Closed-form bounds for a C₂₀H₁₄ hydrocarbon with four hexagons in the Hubbard model

The molecule is C₂₀H₁₄, with the SMILES C=C1C=CC=C2C1=CC=C1C(=C)C3=CC=CC=C3C=C12. Its 20 carbons, numbered in that order, have one π orbital each, and the 23 bonds are 1–2–…–12, 13–14–…–20, 2–7, 6–20, 10–20, 11–13 and 13–18. The Hamiltonian is H = −t Σ hᵢⱼ + U Σ nᵢ↑nᵢ↓, where hᵢⱼ = Σσ (c†ᵢσ cⱼσ + h.c.) hops along a bond. Here t = 1 and U = 6, so energies are in units of t.

We bracket E₀, the lowest energy of this finite lattice model with 20 π electrons, from the bond graph and its spectrum. Working figures are rounded, while bounds come from interval arithmetic.

Bounds are rounded outwards (lower ones down, upper ones up), and working figures to the nearest. Gaps and percentages come from the printed bounds, and a percentage after “at least” is rounded down.

The graph is bipartite, with the 10 atoms 1, 3, 5, 7, 9, 11, 14, 16, 18 and 20 on one sublattice and 10 on the other, so by Lieb's theorem the ground state has spin 0. Its adjacency matrix A has no zero eigenvalues, and the eigenvalues are ±x, where y = x² solves y¹⁰ − 23y⁹ + 219y⁸ − … + 4 = 0. So x = 2.52617, 2.23219, 1.82909, 1.56120, 1.41421, 1.25602, 1, 0.86728, 0.71439 and 0.11286. Dropping the repulsion gives E₀ ≥ −2Σx ≥ −27.027.

At half filling the repulsion equals 3Σ(nᵢ − 1)². Give each atom all of its repulsion and half of each hop. Its d neighbours act as one orbital with hopping √d/2, so that star's lowest energy is 1.5 − √(2.25 + d). With two of degree 1, 10 of degree 2 and eight of degree 3, E₀ ≥ −2×0.3028 − 10×0.5616 − 8×0.7913 = −12.5520.

Langer and Mattis's bound splits H − 30 by spin, into two copies of Tσ + 1.5Σsᵢ(nᵢσ − ½), where Tσ is one spin's hopping and sᵢ = 2nᵢ,−σ − 1 = ±1 is conserved. With s the diagonal matrix of those signs, each is at least −½tr√(A² + 2.25 − 1.5(As + sA)). Changing sign on one sublattice reverses only the last term, so by concavity it can be dropped:
E₀ ≥ 30 − tr√(A² + 2.25) ≈ 30 − 2(2.9379 + 2.6894 + 2.3655 + 2.1650 + 2.0616 + 1.9564 + 1.8028 + 1.7327 + 1.6614 + 1.5042) = −11.7538, and the certified bound is E₀ ≥ −11.754.

Counting closed walks avoids the eigenvalues. From tr A² = 46, Jensen's inequality gives E₀ ≥ 30 − 20√(23/10 + 2.25) ≥ −12.662. The graph has 23 bonds, 34 two-bond paths, 50 three-bond paths, eight three-armed stars and four 6-cycles, so tr A⁴ = 2×23 + 4×34 = 182 and tr A⁶ = 2×23 + 12×34 + 6×50 + 12×8 + 12×4 = 898. The Gauss rule with these moments of y = x² has nodes at the roots of 127y² − 799y + 682, 1.01843 and 5.27291, with weights 13.97543 and 6.02457. It can only overestimate √(y + 2.25), whose fourth derivative is negative, so E₀ ≥ −11.791, which recovers 96% of the 0.908 that Jensen lost.

For upper bounds, let the two spins fill the negative levels of −A with opposite staggered potentials ±Δ. At Δ = 2.6, with ω = √(x² + Δ²), each eigenvalue ±x contributes −x²/ω to the hopping energy and Δ/ω to the total staggered moment.

x | eigenvalues | ω | x²/ω | Δ/ω
2.52617 | 2 | 3.62513 | 1.76036 | 0.71722
2.23219 | 2 | 3.42676 | 1.45405 | 0.75873
1.82909 | 2 | 3.17893 | 1.05242 | 0.81789
1.56120 | 2 | 3.03271 | 0.80369 | 0.85732
1.41421 | 2 | 2.95973 | 0.67573 | 0.87846
1.25602 | 2 | 2.88749 | 0.54635 | 0.90044
1.00000 | 2 | 2.78568 | 0.35898 | 0.93334
0.86728 | 2 | 2.74083 | 0.27443 | 0.94862
0.71439 | 2 | 2.69636 | 0.18927 | 0.96426
0.11286 | 2 | 2.60245 | 0.00489 | 0.99906

The hopping energy is −14.24034, and the moment per atom is m = 0.877534. Each atom's double occupancy is (1 − mᵢ²)/4, and uneven moments only lower the total, so this spin-density wave's repulsion is at most 30(1 − m²) ≈ 6.89802, and E₀ ≤ −7.342. A self-consistent unrestricted determinant reaches −7.371, with |n↑ − n↓| = 0.95 (1, 12), 0.89 (3, 4, 5, 8, 9, 14, 15, 16, 17, 19) and 0.84 (2, 6, 7, 10, 11, 13, 18, 20) on the atoms in brackets.

A product of singlets puts the six-electron ground state on the hexagons {2, 3, 4, 5, 6, 7} and {10, 11, 13, 18, 19, 20} (at most −2.6485 each) and the two-electron one on 8–9, 14–15 and 16–17 (3 − √13 = −0.6056 each), and leaves one electron on each of atoms 1 and 12. The other eight bonds average to zero, so E₀ ≤ −7.113.

With the unrestricted determinant, −11.754 ≤ E₀ ≤ −7.371, a gap of 59% of that state's binding energy from separate atoms. A matrix-product state of bond dimension 200 reaches −9.267, so at least 43% of that gap is on the upper side. Redoing the closed-form constructions at other U, with Δ retuned (to 0, the free determinant, for U ≤ 1), gives:

U | E₀ ≥ | ≤ spin-density wave | ≤ product of singlets | gap to the best of these
0.5 | −24.749 | −24.526 | −19.847 | 0.91%
1 | −22.787 | −22.026 | −17.886 | 3.5%
2 | −19.508 | −17.167 | −14.527 | 14%
4 | −14.825 | −10.503 | −9.822 | 41%
8 | −9.642 | −5.608 | −5.512 | 72%
16 | −5.440 | −2.856 | −2.859 | 90%